What does it cost to align the spins of Cf³²⁺?

The californium ion Cf³²⁺ has 66 electrons and a fixed nucleus, with H = Σᵢ(−½∇ᵢ² − 98/rᵢ) + W (continuum, nonrelativistic, atomic units), where W sums 1/rᵢⱼ over 2145 pairs. Bound the lowest energy E(S) at total spin S = 0, 5, 10, 15, 20, 25, 28, 32 and 33, and compare it with the ground state's, E₀.

Bounds, including those on the percentage cost of full polarization, are rounded outwards (lower ones down, upper ones up). Gaps and percentages come from the printed numbers.

The Hartree–Fock determinant [Kr] 4d¹⁰ 4f¹⁴ 5s² 5p⁴ ³P gives E₀ ≤ −29367. A multiplet of spin S or more has a component with 33 + S electrons up and 33 − S down, which fill levels separately. Without W, shell n holds n² of each at −4802/n²:

S | up, by shell | down, by shell | Σ 1/(2n²) | E(S) ≥
0 | 1 + 4 + 9 + 16 + 3 | 1 + 4 + 9 + 16 + 3 | 103/25 | −39569
5 | 1 + 4 + 9 + 16 + 8 | 1 + 4 + 9 + 14 | 1639/400 | −39353
10 | 1 + 4 + 9 + 16 + 13 | 1 + 4 + 9 + 9 | 3233/800 | −38813
15 | 1 + 4 + 9 + 16 + 18 | 1 + 4 + 9 + 4 | 797/200 | −38272
20 | 1 + 4 + 9 + 16 + 23 | 1 + 4 + 8 | 1757/450 | −37499
25 | 1 + 4 + 9 + 16 + 25 + 3 | 1 + 4 + 3 | 89/24 | −35615
28 | 1 + 4 + 9 + 16 + 25 + 6 | 1 + 4 | 43/12 | −34415
32 | 1 + 4 + 9 + 16 + 25 + 10 | 1 | 113/36 | −30146
33 | 1 + 4 + 9 + 16 + 25 + 11 | 0 | 191/72 | −25478

This already excludes S = 33 for the ground state. Smearing the 66 electrons to Gaussians of width s lowers their repulsion, and their difference from a screening charge (charges q shaped like exp(−r²/a²)) has a positive Coulomb energy. Dropping that square gives Onsager's inequality W ≥ Σᵢu(rᵢ) − D, with u(r) = maxₛ[Σq erf(r/√(a² + s²))/r − 1/(√(2π)s)] and D = ΣΣqq′/√(π(a² + a′²)). That leaves independent electrons, whose lowest levels we add up. In −½∇² − 98/r + u with no condition on the spin, (q, a) = (2.9, 0.019), (12, 0.066), (27.6, 0.19), (23.1, 0.38) gives D ≤ 8812.42 and, per electron, the lower bounds 1s² −4281.18, 2s² −788.54, 2p⁶ −767.96, 3s² −231.69, 3p⁶ −221.06, 3d¹⁰ −200.63, 4s² −86.62, 4p⁶ −81.45, 4d¹⁰ −71.63, 4f¹⁴ −57.97, 5s² −42.79, 5p⁴ −40.45, so E₀ ≥ −20980.44 − 8812.42 ≥ −29793.

Refitting the screening for each S, and taking a determinant of that spin, brackets each excitation energy:

S | determinant | E(S) ≤ | E(S) ≥ | E(S) − E₀
0 | [Kr] 4d¹⁰ 4f¹⁴ 5s² 5p⁴ | −29366 | −29793 | 0 to 427
5 | [Kr] 4d¹⁰ 4f¹² 5s 5p³ 5d⁴ | −29316 | −29737 | 0 to 477
10 | [Kr] 4d¹⁰ 4f⁷ 5s 5p³ 5d⁵ 5f⁴ | −29183 | −29591 | 0 to 610
15 | [Kr] 4d⁵ 4f⁷ 5s 5p³ 5d⁵ 5f⁷ 5g² | −28955 | −29347 | 20 to 838
20 | [Ar] 3d⁹ 4s 4p³ 4d⁵ 4f⁷ 5s 5p³ 5d⁵ 5f⁷ 5g⁷ | −28524 | −28894 | 473 to 1269
25 | [Ne] 3s² 3p⁵ 3d⁵ 4s 4p³ 4d⁵ 4f⁷ 5s 5p³ 5d⁵ 5f⁷ 5g⁹ 6s 6p² | −27521 | −27853 | 1514 to 2272
28 | [Ne] 3s 3p³ 3d⁵ 4s 4p³ 4d⁵ 4f⁷ 5s 5p³ 5d⁵ 5f⁷ 5g⁹ 6s 6p³ 6d² | −26825 | −27130 | 2237 to 2968
32 | 1s² 2s 2p³ 3s 3p³ 3d⁵ 4s 4p³ 4d⁵ 4f⁷ 5s 5p³ 5d⁵ 5f⁷ 5g⁹ 6s 6p³ 6d⁵ 6f | −23550 | −23787 | 5580 to 6243
33 | 1s 2s 2p³ 3s 3p³ 3d⁵ 4s 4p³ 4d⁵ 4f⁷ 5s 5p³ 5d⁵ 5f⁷ 5g⁹ 6s 6p³ 6d⁵ 6f² | −19170 | −19370 | 9997 to 10623

Here are the certificates for four of these rows. For S = 10, (q, a) = (3, 0.019), (12, 0.067), (25.5, 0.18), (25.4, 0.45) and D ≤ 8372.30 (the unrounded sum of self-energies near 189, 857, 1441, 572 and cross terms near 583, 477, 191, 1798, 756, 1508). For S = 15, (q, a) = (2.6, 0.018), (10, 0.059), (24.1, 0.16), (28.9, 0.45) and D ≤ 8076.35 (the unrounded sum of self-energies near 150, 676, 1448, 740 and cross terms near 476, 439, 188, 1595, 719, 1646). For S = 28, (q, a) = (2.6, 0.018), (9.4, 0.058), (18.5, 0.18), (35.1, 0.49) and D ≤ 6679.11 (the unrounded sum of self-energies near 150, 608, 759, 1003 and cross terms near 454, 300, 210, 1038, 755, 1404). For S = 33, (q, a) = (2.9, 0.03), (10.5, 0.098), (25.5, 0.27), (26.8, 0.6) and D ≤ 5533.53 (the unrounded sum of self-energies near 112, 449, 961, 478 and cross terms near 335, 307, 146, 1052, 522, 1172). Lower bounds on the filled levels:

subshell | S = 10 | S = 15 | S = 28 | S = 33
1s | 1↑ 1↓ −4288.60 | 1↑ 1↓ −4296.27 | 1↑ 1↓ −4349.59 | 1↑ −4462.94
2s | 1↑ 1↓ −797.25 | 1↑ 1↓ −804.44 | 1↑ 1↓ −851.74 | 1↑ −909.74
2p | 3↑ 3↓ −776.59 | 3↑ 3↓ −783.80 | 3↑ 3↓ −832.72 | 3↑ −899.17
3s | 1↑ 1↓ −240.40 | 1↑ 1↓ −246.27 | 1↑ −277.35 | 1↑ −302.22
3p | 3↑ 3↓ −229.80 | 3↑ 3↓ −235.81 | 3↑ −268.39 | 3↑ −295.78
3d | 5↑ 5↓ −209.46 | 5↑ 5↓ −215.87 | 5↑ −252.20 | 5↑ −283.11
4s | 1↑ 1↓ −92.50 | 1↑ 1↓ −96.14 | 1↑ −110.80 | 1↑ −121.35
4p | 3↑ 3↓ −87.40 | 3↑ 3↓ −91.10 | 3↑ −106.26 | 3↑ −117.60
4d | 5↑ 5↓ −77.78 | 5↑ −81.64 | 5↑ −98.04 | 5↑ −110.27
4f | 7↑ −64.74 | 7↑ −68.94 | 7↑ −87.49 | 7↑ −99.79
5s | 1↑ −44.82 | 1↑ −46.37 | 1↑ −52.02 | 1↑ −56.70
5p | 3↑ −42.44 | 3↑ −43.98 | 3↑ −49.70 | 3↑ −54.60
5d | 5↑ −38.07 | 5↑ −39.59 | 5↑ −45.49 | 5↑ −50.52
5f | 4↑ −32.43 | 7↑ −33.95 | 7↑ −40.00 | 7↑ −44.73
5g | empty | 2↑ −28.14 | 9↑ −33.45 | 9↑ −37.44
6s | empty | empty | 1↑ −29.45 | 1↑ −31.40
6p | empty | empty | 3↑ −28.27 | 3↑ −30.27
6d | empty | empty | 2↑ −26.12 | 5↑ −28.12
6f | empty | empty | empty | 2↑ −25.14

So E(10) ≥ −21218.03 − 8372.30 ≥ −29591, E(15) ≥ −21270.17 − 8076.35 ≥ −29347, E(28) ≥ −20450.83 − 6679.11 ≥ −27130 and E(33) ≥ −13835.59 − 5533.53 ≥ −19370. As −29347 > −29367, every ground state of Cf³²⁺ has S ≤ 14. S = 10 is not excluded: its determinant is 184 above the best one, but its gap is 408. Between neighbouring rows the bounds prove E(15) < E(20), E(20) < E(25), E(25) < E(28), E(28) < E(32) and E(32) < E(33).

Each gap, split by evaluating the steps in the determinant, against its exchange energy X (uncertified):

S | gap | smearing loss | dropped square | the rest | X | gap/X
0 | 427 | 186 | 238 | 3 | 441 | 0.97
5 | 421 | 183 | 235 | 3 | 439 | 0.96
10 | 408 | 177 | 227 | 4 | 433 | 0.94
15 | 392 | 169 | 219 | 4 | 429 | 0.91
20 | 370 | 159 | 208 | 3 | 427 | 0.87
25 | 332 | 140 | 190 | 2 | 408 | 0.81
28 | 305 | 127 | 177 | 1 | 403 | 0.76
32 | 237 | 96 | 140 | 1 | 372 | 0.64
33 | 200 | 74 | 124 | 2 | 348 | 0.57

From S = 0 to 33 the antiparallel pairs, which no Fermi hole keeps apart, go from 1089 to 0, and the smearing loss from 42% to 21% of X. Full polarization costs between 34.0% and 35.7% of the total binding energy.